The Ising ferromagnet in a field on a two-dimensional net with coordination 4 and 6, from its Lee–Yang zeros

The infinite net has sites A, B, C and D in each cell (r₁,r₂). The bonds are A–B, A–C, A–C(0,−1), A–D(1,−1), B–B(0,1), B–C, B–D, B–D(0,−1), C–C(0,1), C–D and their translates, where a bare letter means cell 0. Relative to all spins up, each bond of unlike spins has weight u = e^(−2βJ) = 3/4, and each down spin z = e^(−2βh) = 1/3. Bound p = lim (ln Z)/N per site.

Bounds are rounded outwards (lower ones down, upper ones up), and the table's gaps come from the printed numbers.

By Lee and Yang all zeros lie at z = e^(iθ), so p is the mean of g(x) = ½ ln(4/9 + (1/3)x) over x = 2 − 2cos θ in [0, 4], and g's derivatives alternate in sign. The cluster expansion p = Σ bₖzᵏ gives cₖ = ⟨cos kθ⟩ = −k bₖ, and then ⟨x⟩ = 2 − 2c₁, ⟨x²⟩ = 6 − 8c₁ + 2c₂, and so on.

A cell has two sites of coordination 4 and two sites of coordination 6, ten bonds, four triangles and seven four-rings. Expanding the density of down spins on Weitz's tree of self-avoiding walks gives, per cell of four sites:
4b₁ = 2u⁴ + 2u⁶, so c₁ ≈ −0.2472
4b₂ = u⁶ + 4u⁸ − 3u¹⁰ − 4u¹², so c₂ ≈ −0.1414
4b₃ = 14u¹⁰ − (46/3)u¹² − 18u¹⁴ + 8u¹⁶ + (38/3)u¹⁸, so c₃ ≈ −0.1002
4b₄ = u¹⁰ + (65/2)u¹² − 38u¹⁴ − 106u¹⁶ + 97u¹⁸ + (177/2)u²⁰ − 28u²² − 48u²⁴, so c₄ ≈ −0.07572
4b₅ = 8u¹² + 66u¹⁴ − 84u¹⁶ − 462u¹⁸ + (2502/5)u²⁰ + 682u²² − 576u²⁴ − 446u²⁶ + 112u²⁸ + (1002/5)u³⁰, so c₅ ≈ −0.03497
4b₆ = 3u¹² + 31u¹⁴ + 112u¹⁶ − (536/3)u¹⁸ − 1718u²⁰ + 2093u²² + (11974/3)u²⁴ − 4421u²⁶ − 4201u²⁸ + 3375u³⁰ + 2286u³² − 484u³⁴ − (2668/3)u³⁶, so c₆ ≈ −0.0009563
The next cₖ are about 0.0304, 0.0494, 0.0455.

For k = 0, 1, …, the moments mₖ = ⟨xᵏ⟩ begin 1, 10217/4096, then about 7.69475, 25.9194, 91.2188, 329.457. The means of (4 − x)xᵏ begin 6167/4096, then about 2.28278, 4.85962, 12.4588, 35.4181. These means, and the rules and series below, use the unrounded cₖ.

A Gauss, Radau or Lobatto rule replaces the spectrum by a few weighted nodes with the same moments up to order K, fixing none, one or both ends of x's range as nodes. The others are the roots of a polynomial that is orthogonal under the weight which vanishes at those ends. The rule integrates a Hermite interpolant of g, whose remainder has one sign, so rules with a node at 0 give lower bounds and the others upper bounds.
K = 1: Lobatto gives 0.3764 g(0) + 0.6236 g(4) ≈ −0.153 + 0.179, so p ≥ 0.026.
   Gauss gives g(2.494), so p ≤ 0.122.
K = 2: Radau gives 0.1914 g(0) + 0.8086 g(3.085) ≈ −0.0776 + 0.1565, so p ≥ 0.078.
   Radau gives 0.6062 g(1.516) + 0.3938 g(4) ≈ −0.0156 + 0.1133, so p ≤ 0.098.
K = 3: Lobatto gives 0.10832 g(0) + 0.57307 g(2.1288) + 0.3186 g(4) ≈ −0.04392 + 0.04105 + 0.09166, so p ≥ 0.0887.
   Gauss, from the roots of x² − 4.5666x + 3.6962, gives 0.4143 g(1.052) + 0.5857 g(3.515) ≈ −0.0475 + 0.1406, so p ≤ 0.0931.
K = 4: Radau, from the roots of x² − 5.1603x + 5.5277, gives 0.06342 g(0) + 0.43167 g(1.5174) + 0.5049 g(3.643) ≈ −0.02571 − 0.01102 + 0.12776, so p ≥ 0.0910.
   Radau, from the roots of x² − 3.6401x + 2.2914, gives 0.3069 g(0.8095) + 0.4502 g(2.831) + 0.2429 g(4) ≈ −0.0516 + 0.0738 + 0.0699, so p ≤ 0.0921.

Gaps are relative to the last row's midpoint, p ≈ 0.0917.
K | p ≥ | p ≤ | gap/p
5 | 0.09156 | 0.09182 | 0.28%
6 | 0.091703 | 0.091766 | 0.069%
7 | 0.091737 | 0.091753 | 0.017%
8 | 0.0917456 | 0.0917498 | 0.0046%
9 | 0.0917478 | 0.0917490 | 0.0013%
These rules and 9 exact moments took 3 s. The cluster expansion begins with about 0.082397 + 0.0078551 + 0.0012366 + 0.00023370 ≈ 0.09172. Over a range of z, K = 8 gives:
z | p ≥ | p ≤
1/10 | 0.025461 | 0.025462
1/4 | 0.066818 | 0.066819
1/3 | 0.091745 | 0.091750
1/2 | 0.14668 | 0.14681
3/4 | 0.2432 | 0.2456
9/10 | 0.3062 | 0.3145

The magnetization is M = ⟨(8/9)/(4/9 + (1/3)x)⟩. That function's derivatives have the opposite signs, so the K = 9 rules swap sides and give 0.794248 ≤ M ≤ 0.794269. Using only |cₖ| ≤ 1 beyond order 9 would leave a gap of 4.9×10⁻⁶ in p, 4.1 times the one in the row K = 9.